Do the charges −1, −1.05 and 1.05 bind at masses 1, 1 and 0.1?

In the 3D continuum (ħ = 1), three particles with masses 1, 1 and 0.1 and charges −1, −1.05 and 1.05 have
H = p₁²/2 + p₂²/2 + 5p₃² + 1.05/r₁₂ − 1.05/r₁₃ − 1.1025/r₂₃.
E is the bottom of the spectrum at zero total momentum, with no exchange symmetry imposed.

Final and intermediate bounds are rounded outwards (lower ones down, upper ones up), with their coefficients rounded in the safe direction. Percentages come from the printed numbers.

1. The threshold. The atom 13 has reduced mass 1/11 and energy −441/8800 and the atom 23 has reduced mass 1/11 and energy −194481/3520000, so binding means E < −194481/3520000 ≈ −0.055250.

2. One exponential. Any state's mean energy bounds E from above. Put r₁₂ = x + y, r₁₃ = x + z, r₂₃ = y + z, with volume r₁₂r₁₃r₂₃ dx dy dz. For the weight exp(−αx − βy − γz), let Π = αβγ. In units of 1/Π³, the overlap (the integral of 1) is 2(α + β + γ)(αβ + αγ + βγ) − 4Π, and the integral of 1/r₁₂ is 2α²β² + (α + β + γ)Π. By parts, ψ = e^(−F) has ⟨p²⟩ = ⟨∇²F⟩/2. Between two exponentials with exponents a, b and a′, b′ at a particle, its p² gives (a + b)(a′ + b′) − (ab′ + a′b)(1 − cos θ), with θ the angle there, and the integral of 1 − cos θ₁ is 4α²(β + γ). Take ψ = exp(−r₁₂/2 − 13r₂₃/2).
ψ² has (α, β, γ) = (1, 14, 13), Π = 182 and overlap 2·28·209 − 4·182 = 10976. 1/r₁₂ gives 2·14² + 5096 = 5488, 1/r₁₃ gives 2·13² + 5096 = 5434 and 1/r₂₃ gives 2·182² + 5096 = 71344.
Then p₁² gives (1/2)·5488 = 2744, p₂² gives (1/2)·5488 + (13/2)·71344 = 466480 and p₃² gives (13/2)·71344 = 463736. The kinetic energy is (1/2)·2744 + (1/2)·466480 + 5·463736 = 2553292 and the net attraction is −1.05·5488 + 1.05·5434 + 1.1025·71344 = 78600.06.
Multiplying the exponents by λ gives ⟨H⟩ ≤ 232.625λ² − 7.16108λ. At λ ≈ 0.01539, E ≤ −7.16108²/(4·232.625) ≤ −0.055111. That is 0.25% above −194481/3520000.

3. Two exponentials. Take ψ = φ + χ, with φ = exp(−r₁₂ − r₁₃ − 8r₂₃) and χ = exp(−8r₁₃ − 3r₂₃).
φ² has (α, β, γ) = (4, 18, 18), Π = 1296 and overlap 2·40·468 − 4·1296 = 32256. 1/r₁₂ gives 2·72² + 51840 = 62208, 1/r₁₃ gives 2·72² + 51840 = 62208 and 1/r₂₃ gives 2·324² + 51840 = 261792.
Then p₁² gives 62208 + 62208 = 124416, p₂² gives 62208 + 8·261792 = 2156544 and p₃² gives 62208 + 8·261792 = 2156544. The kinetic energy is (1/2)·124416 + (1/2)·2156544 + 5·2156544 = 11923200 and the net attraction is −1.05·62208 + 1.05·62208 + 1.1025·261792 = 288625.68.
φχ has (α, β, γ) = (10, 12, 20), Π = 2400 and overlap 2·42·560 − 4·2400 = 37440. 1/r₁₂ gives 2·120² + 100800 = 129600, 1/r₁₃ gives 2·200² + 100800 = 180800 and 1/r₂₃ gives 2·240² + 100800 = 216000. The three 1 − cos θ give 12800, 17280 and 35200.
Then p₁² gives 16·37440 − 8·12800 = 496640, p₂² gives 27·37440 − 3·17280 = 959040 and p₃² gives 99·37440 − 67·35200 = 1348160. The kinetic energy is (1/2)·496640 + (1/2)·959040 + 5·1348160 = 7468640 and the net attraction is −1.05·129600 + 1.05·180800 + 1.1025·216000 = 291900.
χ² has (α, β, γ) = (16, 6, 22), Π = 2112 and overlap 2·44·580 − 4·2112 = 42592. 1/r₁₂ gives 2·96² + 92928 = 111360, 1/r₁₃ gives 2·352² + 92928 = 340736 and 1/r₂₃ gives 2·132² + 92928 = 127776.
Then p₁² gives 8·340736 = 2725888, p₂² gives 3·127776 = 383328 and p₃² gives 8·340736 + 3·127776 = 3109216. The kinetic energy is (1/2)·2725888 + (1/2)·383328 + 5·3109216 = 17100688 and the net attraction is −1.05·111360 + 1.05·340736 + 1.1025·127776 = 381717.84.
Relative to φ², the other two have the weights 2·(27/50)³ = 0.314928 and (27/44)³ ≈ 0.2310645. The sums are about 53888.40 for the norm, 18226650 for the kinetic energy and 468754.6 for the attraction.
Multiplying the exponents by λ gives ⟨H⟩ ≤ 338.230λ² − 8.69861λ. At λ ≈ 0.01286, E ≤ −8.69861²/(4·338.230) ≤ −0.055927.

Result: E ≤ −0.055927. The system is bound by at least 0.055927 − 194481/3520000 ≥ 0.000676, or about 1.2% of the atom's binding energy, which step 2's state missed. A large basis gives −0.059318 (uncertified), so the proof finds about 17% of the binding.
Step 3's state has ⟨1/r₁₂⟩ ≤ 0.0308, ⟨1/r₁₃⟩ ≈ 0.0472 and ⟨1/r₂₃⟩ ≈ 0.0858. So it stays below −194481/3520000 while the coefficient of 1/r₁₂ is under 1.05 + 0.000676/0.0308 ≥ 1.071.

Second case. Three particles with masses 1, 1 and 0.1 and charges −1, −1 and 1.1 have
H = p₁²/2 + p₂²/2 + 5p₃² + 1/r₁₂ − 1.1/r₁₃ − 1.1/r₂₃.

1. The threshold. The atom 13 has reduced mass 1/11 and energy −0.055, so binding means E < −0.055. Far away, particle 2 feels −1/(10r), which guarantees some binding but not how much.

2. One exponential. Take ψ = exp(−r₁₂/2 − 3r₁₃ − 3r₂₃).
ψ² has (α, β, γ) = (7, 7, 12), Π = 588 and overlap 2·26·217 − 4·588 = 8932. 1/r₁₂ gives 2·49² + 15288 = 20090, 1/r₁₃ gives 2·84² + 15288 = 29400 and 1/r₂₃ gives 2·84² + 15288 = 29400.
Then p₁² gives (1/2)·20090 + 3·29400 = 98245, p₂² gives (1/2)·20090 + 3·29400 = 98245 and p₃² gives 3·29400 + 3·29400 = 176400. The kinetic energy is (1/2)·98245 + (1/2)·98245 + 5·176400 = 980245 and the net attraction is −20090 + 1.1·29400 + 1.1·29400 = 44590.
Multiplying the exponents by λ gives ⟨H⟩ ≤ 109.746λ² − 4.99216λ. At λ ≈ 0.02274, E ≤ −4.99216²/(4·109.746) ≤ −0.056771. That is 3.2% below −0.055.

3. Two exponentials. Take ψ = φ + χ, with φ = exp(−r₁₂ − 8r₁₃ − 2r₂₃) and χ = exp(−r₁₂ − 2r₁₃ − 8r₂₃).
φ² has (α, β, γ) = (18, 6, 20), Π = 2160 and overlap 2·44·588 − 4·2160 = 43104. 1/r₁₂ gives 2·108² + 95040 = 118368, 1/r₁₃ gives 2·360² + 95040 = 354240 and 1/r₂₃ gives 2·120² + 95040 = 123840.
Then p₁² gives 118368 + 8·354240 = 2952288, p₂² gives 118368 + 2·123840 = 366048 and p₃² gives 8·354240 + 2·123840 = 3081600. The kinetic energy is (1/2)·2952288 + (1/2)·366048 + 5·3081600 = 17067168 and the net attraction is −118368 + 1.1·354240 + 1.1·123840 = 407520.
φχ has (α, β, γ) = (12, 12, 20), Π = 2880 and overlap 2·44·624 − 4·2880 = 43392. 1/r₁₂ gives 2·144² + 126720 = 168192, 1/r₁₃ gives 2·240² + 126720 = 241920 and 1/r₂₃ gives 2·240² + 126720 = 241920. The three 1 − cos θ give 18432, 18432 and 38400.
Then p₁² gives 27·43392 − 10·18432 = 987264, p₂² gives 27·43392 − 10·18432 = 987264 and p₃² gives 100·43392 − 68·38400 = 1728000. The kinetic energy is (1/2)·987264 + (1/2)·987264 + 5·1728000 = 9627264 and the net attraction is −168192 + 1.1·241920 + 1.1·241920 = 364032.
χ² mirrors φ², so φχ counts with the relative weight (3/4)³ = 27/64. The sums are about 61410 for the norm, 21128700 for the kinetic energy and 561096 for the attraction.
Multiplying the exponents by λ gives ⟨H⟩ ≤ 344.060λ² − 9.13688λ. At λ ≈ 0.01328, E ≤ −9.13688²/(4·344.060) ≤ −0.060659.

Result: E ≤ −0.060659. The system is bound by at least 0.060659 − 0.055 = 0.005659, or about 10.3% of the atom's binding energy. A large basis gives −0.064901 (uncertified), so the proof finds about 57% of the binding.
Step 3's state has ⟨1/r₁₂⟩ ≤ 0.0410, ⟨1/r₁₃⟩ ≈ 0.0738 and ⟨1/r₂₃⟩ ≈ 0.0738. So it stays below −0.055 while the coefficient of 1/r₁₂ is under 1 + 0.005659/0.0410 ≥ 1.13.